Ising model on the Shastry–Sutherland lattice, with J₁, J₂, J₃, J₅, J₇ and h

The infinite Shastry–Sutherland lattice has sites (1,−2), (−2,−1), (2,1), (−1,2), repeated with periods (6,0) and (0,6), with metric R² = x² + y². Each site has a spin σ = ±1, and H = Σ J σᵢσⱼ − Σ h σᵢ, counting each pair once, with couplings labelled by symmetry class.

class | R² | example | pairs per site
1 | 8 | (4,−1) to (2,1) | 1/2
2 | 10 | (2,1) to (−1,2) | 2
3 | 20 | (−2,−1) to (2,1) | 1
5 | 34 | (1,−2) to (−4,1) | 2
7 | 58 | (−5,−2) to (2,1) | 2

Bound the ground-state energy per site, E₀, for (J₁, J₂, J₃, J₅, J₇, h) = (4, 2, 2, −1, 1, 6), (10, 9, 4, −3, 2, 1), (4, 2, −1, 1, −4, 2), (−10, 2, 7, −9, 2, 8) and (6, 3, 6, −4, 3, 7).

With spatial averages M = ⟨σ⟩ and C = ⟨σᵢσⱼ⟩, the energy per site is E = (1/2)J₁C₁ + 2J₂C₂ + J₃C₃ + 2J₅C₅ + 2J₇C₇ − hM. An inequality that holds in every state of a small cluster can be averaged over all the cluster's symmetry images. That makes it a linear constraint on these moments in any configuration, periodic or not. Below, a, b, c, … are the values on a cluster's sites, in order, and brackets give the classes of their pairs. Each step adds a constraint that the last optimum violates, and minimizes E again. The steps were picked from a wider search, with the final certificate known.

For (4, 2, 2, −1, 1, 6), E = −6M + 2C₁ + 4C₂ + 2C₃ − 2C₅ + 2C₇. Term by term, E ≥ −18 at the moments (M, C₁, C₂, C₃, C₅, C₇) = (1, −1, −1, −1, 1, −1).
On the pair a (2,1), b (−1,2) [in class 2], L₁ = ⟨(1−a)(1−b)⟩ = 1 − 2M + C₂ ≥ 0. It was −2 at the last optimum; now linear programming gives E ≥ −12 at (0, −1, −1, −1, 1, −1).
On the triangle a (−2,−1), b (2,1), c (5,2) [bc in class 2; ab in 3; ac in 7], ⟨(a+b+c)²⟩ = 3 + 2C₂ + 2C₃ + 2C₇ ≥ 1, as the sum is odd, so L₂ = 1 + C₂ + C₃ + C₇ ≥ 0. It was −2; now E ≥ −10 at (1, −1, 1, −1, 1, −1).
On (4,−1), (2,1) [in class 1], L₃ = ⟨(1−a)(1−b)⟩ = 1 − 2M + C₁ ≥ 0. It was −2; now E ≥ −8 at (0, −1, −1, −1, 1, 1).
On (4,−1), (−1,2), (1,4) [bc in 1; ab, ac in 5], (b+c−a)² ≥ 1 gives L₄ = 1 + C₁ − 2C₅ ≥ 0. It was −2; now E ≥ −6 at (1, 1, 1, −1, 1, −1).
On (−5,−2), (2,1) [in class 7], L₅ = ⟨(1−a)(1−b)⟩ = 1 − 2M + C₇ ≥ 0. It was −2, but (1/2, 0, 0, −1, 1/2, 0) still reaches −6.
On (−2,−1), (2,1) [in class 3], L₆ = ⟨(1−a)(1−b)⟩ = 1 − 2M + C₃ ≥ 0. It was −1, but (1/3, −1/3, −1/3, −1/3, 1/3, −1/3) still reaches −6.
On the square a (1,−2), b (−2,−1), c (2,1), d (−1,2) [ab, ac, bd, cd in 2; ad, bc in 3], ⟨(a+b+c+d−1)²⟩ = 5 − 8M + 8C₂ + 4C₃ ≥ 1, so L₇ = 1 − 2M + 2C₂ + C₃ ≥ 0. It was −2/3, but (0, −1, −1, 1, 0, −1) still reaches −6.
On (2,1), (−1,2), (1,4) [bc in 1; ab, ac in 2], (a+b+c)² ≥ 1 gives L₈ = 1 + C₁ + 2C₂ ≥ 0. It was −2; now E ≥ −26/5 at (1/5, −3/5, −1/5, −1/5, 1/5, −3/5).
The certificate is E + 26/5 = (4/5)L₂ + (3/5)L₃ + L₄ + (6/5)L₅ + (6/5)L₇ + (2/5)L₈, in which no term is negative. From above, a search of periodic cells suggests σ = −1 only where y ≡ 0, 1 mod 5 (20-site cell). Per cell 8 of 10, 24 of 40, 12 of 20, 16 of 40 and 32 of 40 pairs are antiparallel, which matches the optimum, so E₀ = −26/5.
Relative to the ordering energy (a uniformly random configuration’s energy minus this one’s), 26/5, the gap went 246%, 131%, 92%, 54%, 15%, 15%, 15%, 15%, 0, and dropping one constraint reopens it to 15% (L₂), 5.8% (L₃), 31% (L₄), 15% (L₅), 15% (L₇) or 15% (L₈). For general couplings the multipliers are (J₁ − 2J₂ + 4J₃ + 2J₅ + 4J₇ − h)/5 on L₂, (4J₁ − 8J₂ + 6J₃ + 8J₅ − 4J₇ + h)/10 on L₃, −J₅ on L₄, (2J₂ + 6J₇ + h − J₁ − 4J₃ − 2J₅)/5 on L₅, (2J₂ + J₃ + h − J₁ − 2J₅ − 4J₇)/5 on L₇ and (J₁ + 8J₂ − 6J₃ + 2J₅ + 4J₇ − h)/10 on L₈. Varying h alone, the proof holds for 0 ≤ h ≤ 10. Above 10 the structure is beaten by σ = −1 only where 3x + 2y ≡ 2, 10, 11, 14, 22, 23 mod 30 (20-site cell), with moments (2/5, −1/5, 0, −1/5, 2/5, −1/5).

For (10, 9, 4, −3, 2, 1), E = −M + 5C₁ + 18C₂ + 4C₃ − 6C₅ + 4C₇. With L₁ to L₈, E ≥ −19 at (0, 1, −1, 1, 1, −1).
On (4,−1), (2,1), (−1,2) [ab in 1; bc in 2; ac in 5], (b+c−a)² ≥ 1 gives L₉ = 1 − C₁ + C₂ − C₅ ≥ 0. It was −2; now E ≥ −113/8 at (1/8, 0, −1/2, 1/4, 1/2, −3/4).
On a (4,−1), b (2,1), c (−1,2), d (1,4) [ab, cd in 1; bc, bd in 2; ac, ad in 5], ⟨(b+c+d−a−1)²⟩ = 5 − 4M + 4C₂ − 4C₅ ≥ 1, so L₁₀ = 1 − M + C₂ − C₅ ≥ 0. It was −1/8; now E ≥ −14 at (0, 0, −1/2, 0, 1/2, −1/2).
The certificate is E + 14 = 4L₂ + (3/2)L₄ + (11/2)L₈ + 2L₉ + L₁₀. Take σ = −1 only where x − y ≡ 1, 3 mod 8 (16-site cell). Per cell 4 of 8, 24 of 32, 8 of 16, 8 of 32 and 24 of 32 pairs are antiparallel, which matches the optimum, so E₀ = −14.
Relative to the ordering energy, 14, the gap went 36%, 0.89%, 0, and dropping one constraint reopens it to 39% (L₂), 14% (L₄), 64% (L₈), 29% (L₉) or 0.89% (L₁₀). The simpler choice of σ = −1 only where y ≡ 1, 5 mod 9 (12-site cell) has moments (1/3, −1/3, −1/3, 1/3, 1/3, −1/3), so the certificate's nonzero terms are L₂ = 2/3 and L₉ = 2/3, and it lies 4·(2/3) + 2·(2/3) = 4 above the lower bound.

For (4, 2, −1, 1, −4, 2), E = −2M + 2C₁ + 4C₂ − C₃ + 2C₅ − 8C₇. With L₁ to L₁₀, E ≥ −41/3 at (1/3, −1/3, −1/3, 1, −1, 1).
On (1,−2), (−4,1) [in class 5], L₁₁ = ⟨(1−a)(1−b)⟩ = 1 − 2M + C₅ ≥ 0. It was −2/3; now E ≥ −13 at (0, −1, 0, 1, −1, 1).
On the sites of L₂, (b+c−a)² ≥ 1 gives L₁₂ = 1 + C₂ − C₃ − C₇ ≥ 0. It was −1; now E ≥ −12 at (0, −1, 0, 0, −1, 1).
On the sites of L₄, (a+b+c)² ≥ 1 gives L₁₃ = 1 + C₁ + 2C₅ ≥ 0. It was −2; now E ≥ −53/5 at (1/5, −3/5, −1/5, −1/5, −1/5, 1).
On a (2,1), b (−5,−2), c (−2,5), d (1,−2) [da in 2; ab, bc, cd in 7], one of a = b, b = c, c = d, d ≠ a must fail. Their failure rates obey 3(1 − C₇)/2 + (1 + C₂)/2 ≥ 1, or L₁₄ = 2 + C₂ − 3C₇ ≥ 0. It was −6/5; now E ≥ −55/7 at (2/7, −3/7, −2/7, 1/7, −2/7, 4/7).
On the sites of L₁₀, ⟨(a+b+c+d−1)²⟩ = 5 − 8M + 4C₁ + 4C₂ + 4C₅ ≥ 1, so L₁₅ = 1 − 2M + C₁ + C₂ + C₅ ≥ 0. It was −4/7; now E ≥ −23/3 at (0, −1, 0, 1/3, 0, 2/3).
On a (−1,2), b (1,−2), c (8,1), d (1,4) [da in 1; ab in 3; bc, cd in 7], one of a = b, b = c, c = d, d ≠ a must fail. Their failure rates obey (1 − C₃)/2 + 2(1 − C₇)/2 + (1 + C₁)/2 ≥ 1, or L₁₆ = 2 + C₁ − C₃ − 2C₇ ≥ 0. It was −2/3; now E ≥ −37/5 at (0, −3/5, −1/5, 1/5, −1/5, 3/5).
On a (1,−2), b (4,−1), c (2,1), d (8,1), e (−1,2), f (1,4), add these lines, whose means follow the arrows:
  bc + ef → 2C₁
  ce + cf → 2C₂
  −(ae + bd) → −2C₃
  be + bf → 2C₅
  −2(ad + df) → −4C₇
  af − cd → 0, in a further class 6, with R² = 36
Over 2⁶ states the least sum is −4, so L₁₇ = 2 + C₁ + C₂ − C₃ + C₅ − 2C₇ ≥ 0. It was −2/5; now E ≥ −7 at (3/7, −1/7, 1/7, 3/7, −1/7, 5/7).
The certificate is E + 7 = 2L₁₄ + L₁₅ + L₁₇. Take σ = −1 only where y ≡ 1, 4, 5, 8, 11, 16 mod 18 (12-site cell). Per cell 6 of 6, 12 of 24, 8 of 12, 12 of 24 and 4 of 24 pairs are antiparallel, and the moments are (0, −1, 0, −1/3, 0, 2/3), so E₀ = −7.
Relative to the ordering energy, 7, the gap went 95%, 86%, 71%, 51%, 12%, 9.5%, 5.7%, 0, and dropping one constraint reopens it to 29% (L₁₄), 6.8% (L₁₅) or 5.7% (L₁₇). The simpler choice of σ = −1 only where y ≡ 1, 5, 8, 10 mod 12 (8-site cell) has moments (0, 0, −1/2, 0, 1/2, 1/2), so the certificate's nonzero terms are L₁₅ = 1 and L₁₇ = 1, and it lies 1 + 1 = 2 above the lower bound.

For (−10, 2, 7, −9, 2, 8), E = −8M − 5C₁ + 4C₂ + 7C₃ − 18C₅ + 4C₇. With L₁ to L₁₇, E ≥ −30 at (0, 1, 1, −1, 1, −1).
On (−2,−1), (2,1), (1,4) [bc in 2; ab in 3; ac in 5], (a+b−c)² ≥ 1 gives L₁₈ = 1 − C₂ + C₃ − C₅ ≥ 0. It was −2; now E ≥ −344/17 at (4/17, 5/17, −1/17, −7/17, 11/17, −9/17).
On a (1,−2), b (−2,−1), c (4,−1), d (−4,1), e (2,1), f (−1,2), g (1,4), add:
  c + d − (a + b + e + f) → −2M
  −(bd + ce) → −2C₁
  ab + ae + bf + ef − ac → 3C₂
  af + be → 2C₃
  −ad − 2(bg + cf + cg) → −7C₅
  bc − de → 0, in class 6
Over 2⁷ states the least sum is −6, so L₁₉ = 6 − 2M − 2C₁ + 3C₂ + 2C₃ − 7C₅ ≥ 0. It was −10/17; now E ≥ −256/13 at (1/13, 5/13, 1/13, −3/13, 9/13, −11/13).
On a (2,−5), b (−5,−2), c (1,−2), d (−2,−1), e (2,1), f (−1,2), g (5,2), k (−2,5), add:
  −2(a + b + g + k) → −8M
  −(ac + bd + eg + fk) → −4C₂
  2(ab + ag + bk + gk) + af + be + ck + dg → 12C₇
Over 2⁸ states the least sum is −8, so L₂₀ = 2 − 2M − C₂ + 3C₇ ≥ 0. It was −10/13; now E ≥ −19 at (1/4, 1/2, 0, −1/2, 1/2, −1/2).
The certificate is E + 19 = (3/10)L₂ + L₅ + (4/5)L₉ + (5/2)L₁₈ + (21/10)L₁₉ + (9/10)L₂₀. Take σ = −1 only where x − y ≡ 1, 3, 5, 11, 19 mod 24 (16-site cell). Per cell 2 of 8, 16 of 32, 12 of 16, 8 of 32 and 24 of 32 pairs are antiparallel, which matches the optimum, so E₀ = −19.
Relative to the ordering energy, 19, the gap went 58%, 6.5%, 3.6%, 0, and dropping one constraint reopens it to 0.99% (L₉), 17% (L₁₈), 6.5% (L₁₉) or 3.6% (L₂₀). Dropping just L₂ or L₅ costs nothing. As C₃ = −1/2 + (11/20)L₂ + (1/2)L₅ + (3/10)L₉ + (3/4)L₁₈ − (3/20)L₁₉ − (7/20)L₂₀, any configuration within ε of E₀ has −1/2 − (7/18)ε ≤ C₃ ≤ −1/2 + (11/6)ε.

For (6, 3, 6, −4, 3, 7), E = −7M + 3C₁ + 6C₂ + 6C₃ − 8C₅ + 6C₇. With L₁ to L₂₀, E ≥ −641/54 at (13/54, 5/27, −1/27, −4/9, 16/27, −14/27).
On a (−4,−5), b (5,−4), c (1,−2), d (−2,−1), e (2,1), f (−1,2), g (−5,4), k (4,5), add:
  −(c + d + e + f) − 3(a + b + g + k) → −16M
  cd + ce + df + ef → 4C₂
  3(ad + bc + ek + fg) − 2(cf + de) → 8C₃
  −3(ac + be + dg + fk) → −12C₅
  3(af + bd + ck + eg) → 12C₇
Over 2⁸ states the least sum is −20, so L₂₁ = 5 − 4M + C₂ + 2C₃ − 3C₅ + 3C₇ ≥ 0. It was −2/9; now E ≥ −47/4 at (1/4, 0, 0, −1/2, 1/2, −1/2).
On a (−4,−5), b (2,−5), c (−1,−4), d (5,−4), e (−5,−2), f (1,−2), g (−2,−1), k (4,−1), l (−4,1), m (2,1), o (−1,2), p (5,2), r (−5,4), s (1,4), t (−2,5), u (4,5), add:
  −3(c + k + l + s) − 5(a + d + r + u) − 9(f + g + m + o) − 10(b + e + p + t) → −108M
  2(cf + gl + km + os) → 8C₁
  5(ac + dk + fg + fm + go + lr + mo + su) + 2(ae + bd + cg + fk + lo + ms + pu + rt) → 56C₂
  5(ag + bk + ce + df + fo + gm + lt + mu + or + ps) → 50C₃
  2(af + dm + gr + ou) − 3(cm + fl + gs + ko) − 5(ck + cl + ks + ls) → −24C₅
  5(be + bp + et + pt) + 3(ao + bo + dg + em + ft + fu + gp + mr) → 44C₇
  2(co + fs + gk + lm) − 2(al + cd + ku + rs) → 0, in class 6
Over 2¹⁶ states the least sum is −82, so L₂₂ = 41 − 54M + 4C₁ + 28C₂ + 25C₃ − 12C₅ + 22C₇ ≥ 0. It was −2; now E ≥ −58/5 at (1/5, 1/5, −1/5, −1/5, 3/5, −3/5).
The certificate is E + 58/5 = (53/20)L₂ + (27/10)L₄ + (41/120)L₇ + (17/30)L₂₁ + (3/40)L₂₂. Take σ = −1 only where x − y ≡ 0, 1, 2, 7, 8, 9 mod 15 (20-site cell). Per cell 4 of 10, 24 of 40, 12 of 20, 8 of 40 and 32 of 40 pairs are antiparallel, which matches the optimum, so E₀ = −58/5.
Relative to the ordering energy, 58/5, the gap went 2.3%, 1.3%, 0, and dropping one constraint reopens it to 34% (L₂), 31% (L₄), 0.41% (L₂₁) or 1.3% (L₂₂). Dropping just L₇ costs nothing. The simpler choice of σ = −1 only where x − y ≡ 1, 3, 5, 11, 19 mod 24 (16-site cell) has moments (1/4, 1/2, 0, −1/2, 1/2, −1/2), so the certificate's nonzero term is L₄ = 1/2, and it lies (27/10)·(1/2) = 27/20 above the lower bound.

The searches whose results were kept took 2 s.